H₄³⁺ as a rectangle, lowest π state: a two-sided bound from Temple's inequality, with the next level bounded by Sturmians

An electron moves around these fixed nuclei, with positions (x, y, z) in bohr:
  1: charge 1 at (0.84, 0.6, 0)
  2: charge 1 at (0.84, −0.6, 0)
  3: charge 1 at (−0.84, 0.6, 0)
  4: charge 1 at (−0.84, −0.6, 0)
E is the lowest level that is odd in z. In atomic units, without the constant repulsion between the nuclei, H = −∇²/2 + V, where V is the sum over the nuclei of −(charge)/(distance from the nucleus). The lowest such state is χ = z times a positive function, as it has no nodes beyond those that its symmetry forces. Since ∇²χ = 0, ∇²(χf) = χΔf, where Δf = ∇²f + 2∇χ·∇f/χ.
A variational calculation with many Gaussians gives E ≈ −1.3647 (computed). It guides the search, but the proof does not rely on it. The task is to bound E from both sides, without a basis set. Proved bounds are rounded outwards at each step, and the window comes from the printed bounds.

Let E₁ be the next level among states that are odd in z and even in x and y, as the lowest one is. On these states (H − E)(H − E₁) ≥ 0, as no level lies between. For a trial state with mean ⟨H⟩ < E₁ and variance σ² = ⟨H²⟩ − ⟨H⟩², that gives
  ⟨H⟩ − σ²/(E₁ − ⟨H⟩) ≤ E ≤ ⟨H⟩ (Temple's inequality).
E₁ may be replaced by a proved lower bound that is still above ⟨H⟩, but not by a variational estimate, which is too high. So first bound E₁ from below.

Let T = (k² − ∇²)/2. By the Birman–Schwinger principle, H has as many levels below −k²/2 as −kT⁻¹V has eigenvalues above k. For one nucleus of charge Z, that operator's eigenvalues are Z/n, and its eigenfunctions are the Sturmians of shell n, which are hydrogen-like orbitals that all have the exponent k. Keep the shells n ≤ N on each nucleus, and raise its other eigenvalues to Z/(N + 1). In the inner product ⟨f|T|g⟩, that gives
  −kT⁻¹V ≤ C + F,
where the number C is the sum of Z/(N + 1) over the nuclei, and F is the sum of Z(1/n − 1/(N + 1)) times the projection on each shell that is kept. F has finite rank, so its eigenvalues are those of a small matrix of the Sturmians' overlaps. These are polynomials times exponentials, such as (1 + kR) exp(−kR) for two 1s Sturmians a distance R apart. If C plus F's second largest eigenvalue on these states is at most k, then E₁ ≥ −k²/2. Here are the smallest such k, rounded up, as shells are added:
  N | size of the matrix | C | k | F's two largest eigenvalues | −k²/2, rounded down
  2 | 1 | 1.333 | 1.34 | 0.435 and no other | −0.90
  3 | 4 | 1.000 | 1.21 | 0.772, 0.203 | −0.74
At k = 1.21, the condition was verified in interval arithmetic, which proves E₁ ≥ −0.74.

Terms that are alike share a coefficient, and are written as sums:
  Σ is over all the nuclei
  Σ_L is over the pairs (1, 3) and (2, 4), 1.7 apart
  Σ_M is over the pairs (1, 4) and (2, 3), 2.1 apart
Inside a sum, a is the electron's distance from the first nucleus and b from the second. So |∇a| = 1 and Δa = 4/a, and c = ∇a·∇b is the cosine of the angle between the directions to the two nuclei. Also r² = x² + y² + z².

Now take ψ = χP, with P a combination of Slater-like functions, so that Hψ = χ(VP − ΔP/2). The variance is the mean square of Hψ/ψ − ⟨H⟩, the deviation of the local energy. The tables of regions show where that is large, but do not steer the search. Each round scans a fixed list of functions, with exponents and constants sized from the variational calculation, skipping any that are nearly combinations of those in use. Of the candidates that do not raise ⟨H⟩ too far, it keeps the one that gives the least σ². The others shown are sampled afterwards, favouring a low σ² or ⟨H⟩ but leaving out near-ties with the one kept. These rounds are only computed, and the last state is then treated rigorously.

Using the computed E, draw an exponent at random near 0.9√(−2E), and round it. Start with equal orbitals on all the nuclei, P = Σ(exp(−1.6a)).
Then ⟨H⟩ ≈ −1.32 and σ² ≈ 0.19. Temple's correction is about 0.19/0.58 ≈ 0.33.

Round 1. The variance comes from these regions:
  region | probability | share of σ² | mean deviation there
  within 0.5 of a nucleus | 2% | 56% | 2.0
  in between | 95% | 44% | −0.04
  over 3 from every nucleus | 3% | under 0.5% | −0.11
Some of the candidates have these Laplacians:
  f = exp(−1.6√(3 + r²)), Δf = (2.56r²/(3 + r²) + 1.6r²/((3 + r²)√(3 + r²)) − 8/√(3 + r²)) exp(−1.6√(3 + r²)).
  f = Σ_L((a − b)² exp(−0.8a − 0.8b)), Δf = Σ_L((8(a − b)/a − 3.2(a − b)²/a − 8(a − b)/b − 3.2(a − b)²/b + 4(1 − c) + 1.28(1 + c)(a − b)²) exp(−0.8a − 0.8b)).
  f = Σ_M(exp(−1.28a − 0.32b) + exp(−0.32a − 1.28b)), Δf = Σ_M((−5.12/a − 1.28/b + 0.1024(17 + 8c)) exp(−1.28a − 0.32b) + (−1.28/a − 5.12/b + 0.1024(17 + 8c)) exp(−0.32a − 1.28b)).
  f = Σ_L(exp(−0.8a − 0.8b)/(a + b)), Δf = Σ_L((−3.2/(a(a + b)) − 3.2/(b(a + b)) + 1.28(1 + c)/(a + b) − 4/(a(a + b)²) − 4/(b(a + b)²) + 3.2(1 + c)/(a + b)² + 4(1 + c)/(a + b)³) exp(−0.8a − 0.8b)).
With the coefficients that minimize σ² for each of the 82 candidates, the results include:
  function | its coefficient | ⟨H⟩ | σ²
  exp(−1.6√(3 + r²)) | 24 | −1.3612 | 0.00758
  Σ_L((a − b)² exp(−0.8a − 0.8b)) | −0.66 | −1.3526 | 0.0338
  Σ_M(exp(−1.28a − 0.32b) + exp(−0.32a − 1.28b)) | −4.0 | −1.3599 | 0.00897
  Σ_L(exp(−0.8a − 0.8b)/(a + b)) | 0.62 | −1.3227 | 0.190
Keep exp(−1.6√(3 + r²)). Rounded, P = Σ(exp(−1.6a)) + 24 exp(−1.6√(3 + r²)).
Then ⟨H⟩ ≈ −1.361 and σ² ≈ 0.0076. Temple's correction is about 0.0076/0.62 ≈ 0.012.

Round 2. The variance comes from these regions:
  region | probability | share of σ² | mean deviation there
  within 0.5 of a nucleus | 1% | 13% | 0.05
  in between | 94% | 86% | within ±0.005
  over 3 from every nucleus | 5% | 1% | 0.038
Some of the candidates have these Laplacians:
  f = Σ_M((a − b) exp(−1.6a) + (b − a) exp(−1.6b)), Δf = Σ_M((4/a − 4/b − 9.6 + 6.4b/a + 2.56a − 2.56b + 3.2c) exp(−1.6a) + (−4/a + 4/b − 9.6 + 6.4a/b − 2.56a + 2.56b + 3.2c) exp(−1.6b)).
  f = Σ_M(b² exp(−1.6a) + a² exp(−1.6b)), Δf = Σ_M((10 − 6.4b²/a + 2.56b² − 6.4bc) exp(−1.6a) + (10 − 6.4a²/b + 2.56a² − 6.4ac) exp(−1.6b)).
  f = Σ_L(exp(−2a − 2b)), Δf = Σ_L((−8/a − 8/b + 8 + 8c) exp(−2a − 2b)).
  f = Σ(exp(−1.6a)/(2 + a)), Δf = Σ((−6.4/(a(2 + a)) + 2.56/(2 + a) − 4/(a(2 + a)²) + 3.2/(2 + a)² + 2/(2 + a)³) exp(−1.6a)).
  f = exp(−3√(3 + r²)), Δf = (9r²/(3 + r²) + 3r²/((3 + r²)√(3 + r²)) − 15/√(3 + r²)) exp(−3√(3 + r²)).
With the coefficients that minimize σ² for each of the 81 candidates, the results include:
  function | its coefficient | ⟨H⟩ | σ²
  Σ_M((a − b) exp(−1.6a) + (b − a) exp(−1.6b)) | 0.25 | −1.36450 | 6.53×10⁻⁴
  Σ_M(exp(−1.28a − 0.32b) + exp(−0.32a − 1.28b)) | −12 | −1.36438 | 0.00114
  Σ_M(b² exp(−1.6a) + a² exp(−1.6b)) | −0.039 | −1.36284 | 0.00504
  Σ_L(exp(−2a − 2b)) | 3.6 | −1.36177 | 0.00653
  Σ(exp(−1.6a)/(2 + a)) | −0.56 | −1.36107 | 0.00736
  exp(−3√(3 + r²)) | 88 | −1.36422 | 0.00306
Keep Σ_M((a − b) exp(−1.6a) + (b − a) exp(−1.6b)). Rounded, P = Σ(exp(−1.6a)) + 5.6 exp(−1.6√(3 + r²)) + 0.25 Σ_M((a − b) exp(−1.6a) + (b − a) exp(−1.6b)).
Then ⟨H⟩ ≈ −1.3645 and σ² ≈ 6.7×10⁻⁴. Temple's correction is about 6.7×10⁻⁴/0.62 ≈ 0.0011.
One more round finds a smaller σ², but it is below the search's preset floor on σ², so that state is not kept, and the search stops.

For the last state kept, integration with interval arithmetic on boxes, with separate bounds at the nuclei and far away, gives −1.36456 ≤ ⟨H⟩ ≤ −1.36437 and σ² ≤ 6.71×10⁻⁴. Temple's correction is at most 6.71×10⁻⁴/0.624 ≤ 0.00108, which proves −1.36564 ≤ E ≤ −1.36437, a window of 0.0013.